Effective mass along ∇z from the ground state's density, in a tetragonal lattice with space group P4/nnc

In the infinite continuum, H = −∇² + (∇²√ρ)/√ρ has ground state √ρ, where

ρ = 1 + 0.2 C₁ − 0.15 C₂ − 0.15 C₃
C₁ = sin x sin z + sin y sin z
C₂ = sin x sin y
C₃ = sin 2x cos y sin 2z − cos x sin 2y sin 2z

The coordinates are the phases of the reciprocal basis vectors, in which ∇² = ∂x² + ∂y² + 0.75∂z². For small k along ∇z the lowest band is φ|k|². Bound φ = m/m*, which is also a mean-field condensate's superfluid fraction at this density.

Bounds are rounded outwards (lower ones down, upper ones up). Percentages come from the printed numbers.

For periodic u, the state √ρ exp(iκ(z + u)) has energy κ²J, where J = ⟨ρ|∇(z + u)|²⟩ is a mean over the cell. The best u is exact to order κ², so φ = min J/0.75. Subdividing the cell proves 0.44 ≤ ρ ≤ 1.31, so φ ≥ 0.44. By Cauchy–Schwarz, any conserved current also gives a lower bound. A uniform one gives φ ≥ 1/⟨1/ρ⟩ ≥ 0.96, and straight streamlines (Leggett) the mean of each line's harmonic mean, φ ≥ 0.97. At fixed z, ρ averages to 1, so no u(z) improves on φ ≤ 1.

Any u has a residual r = ∇·ρ∇(z + u), and correcting it would lower J by exactly ⟨r (−∇·ρ∇)⁻¹ r⟩. Replacing ρ there by its extremes puts the minimum between J − R/0.44 and J − R/1.31, where R = ⟨r (−∇²)⁻¹ r⟩. These 16 waves are needed, with −∇²f = tf:

wave | t | mean square
f₁ = sin x cos z + sin y cos z | 1.75 | 1/2
f₂ = sin 2x cos y cos 2z − cos x sin 2y cos 2z | 8 | 1/4
f₃ = sin 2z | 3 | 1/2
f₄ = sin x sin y sin 2z | 5 | 1/8
f₅ = cos 2x sin y cos z + sin x cos 2y cos z | 5.75 | 1/4
f₆ = cos 2x sin 2z + cos 2y sin 2z | 7 | 1/2
f₇ = cos 3x cos y sin z − cos x cos 3y sin z | 10.75 | 1/4
f₈ = sin 4z | 12 | 1/2
f₉ = sin x sin y sin 4z | 14 | 1/8
f₁₀ = cos 3x sin 2y cos 2z − sin 2x cos 3y cos 2z | 16 | 1/4
f₁₁ = cos 2x sin 4z + cos 2y sin 4z | 16 | 1/2
f₁₂ = cos 3x cos y sin 3z − cos x cos 3y sin 3z | 16.75 | 1/4
f₁₃ = sin 3x sin y sin 4z + sin x sin 3y sin 4z | 22 | 1/4
f₁₄ = cos 4x sin 4z + cos 4y sin 4z | 28 | 1/2
f₁₅ = sin 3x sin 3y sin 4z | 30 | 1/8
f₁₆ = cos 4x cos 2y sin 4z + cos 2x cos 4y sin 4z | 32 | 1/4

∇z·∇C₁ = 0.75 f₁, ∇z·∇C₂ = 0 and ∇z·∇C₃ = 1.5 f₂. So u = 0 has r = 0.15 f₁ − 0.225 f₂ and R = 0.15²×(1/2)/1.75 + 0.225²×(1/4)/8 ≈ 0.008011, giving 0.975 ≤ φ ≤ 0.992. Next vary u in f₁ and f₂.

−∇·(C₁∇f₁) = (3/4) f₃ + (5/2) f₄ − (7/8) f₆
−∇·(C₂∇f₁) = (3/8) f₁ − (11/8) f₅
−∇·(C₃∇f₁) = −(9/16) f₇ − (21/16) f₁₂
−∇·(C₁∇f₂) = (17/8) f₇ − (23/8) f₁₂
−∇·(C₂∇f₂) = −(7/4) f₂ − (11/4) f₁₀
−∇·(C₃∇f₂) = (3/2) f₈ − (7/4) f₉ + f₁₁ − (11/4) f₁₃ − (7/4) f₁₄ − (15/4) f₁₅ − 2 f₁₆

With coefficients c₁ and c₂, J = 0.75 − 0.15 c₁ + 0.1125 c₂ + 0.846875 c₁² + 2.065625 c₂². Near its minimum, u = 0.089 f₁ − 0.027 f₂ has J ≈ 0.741826 and
r = −0.00074375 f₁ − 0.0019125 f₂ − 0.01335 f₃ − 0.0445 f₄ − 0.01835625 f₅ + 0.015575 f₆ + 0.003965625 f₇ − 0.006075 f₈ + 0.0070875 f₉ + 0.0111375 f₁₀ − 0.00405 f₁₁ − 0.033046875 f₁₂ + 0.0111375 f₁₃ + 0.0070875 f₁₄ + 0.0151875 f₁₅ + 0.0081 f₁₆.
Then R ≈ 0.000136 (its largest parts being 36% from f₄, 22% from f₃ and 13% from f₆), so 0.98868 ≤ φ ≤ 0.98897. The best u has the symmetry of ∇z·∇ρ, and all such waves up to a cutoff give:

symmetrized waves in u | J/0.75 ≤ | φ ≥ | φ ≤ | width/(1 − φ) | time
8 with t ≤ 8 | 0.988928 | 0.988847 | 0.988901 | 0.49% | 12 ms
18 with t ≤ 15.75 | 0.988921 | 0.988852 | 0.988899 | 0.42% | 0.9 ms
41 with t ≤ 26.75 | 0.9888932 | 0.9888851 | 0.9888905 | 0.049% | 23 ms
91 with t ≤ 44.75 | 0.98888965 | 0.98888956 | 0.98888962 | 0.00054% | 5 ms

So 1.01123520 ≤ m*/m ≤ 1.01123527. Second order in ρ − 1 gives 1 − 0.008011/0.75, which is provably too high, by about 3.9% of 1 − φ. Along ∇x, φ lies in [0.9890, 0.9891], so that direction is lighter.

Changing the modulation gives:

ρ | second order | certified φ
1 + 0.1 C₁ − 0.075 C₂ − 0.075 C₃ | 0.9973 | [0.9972, 0.9973]
1 − 0.15 C₂ − 0.15 C₃ | 0.9979 | [0.9979, 0.9980]
1 + 0.2 C₁ − 0.15 C₃ | 0.9893 | [0.9891, 0.9892]
1 + 0.2 C₁ − 0.15 C₂ | 0.9914 | [0.9909, 0.9910]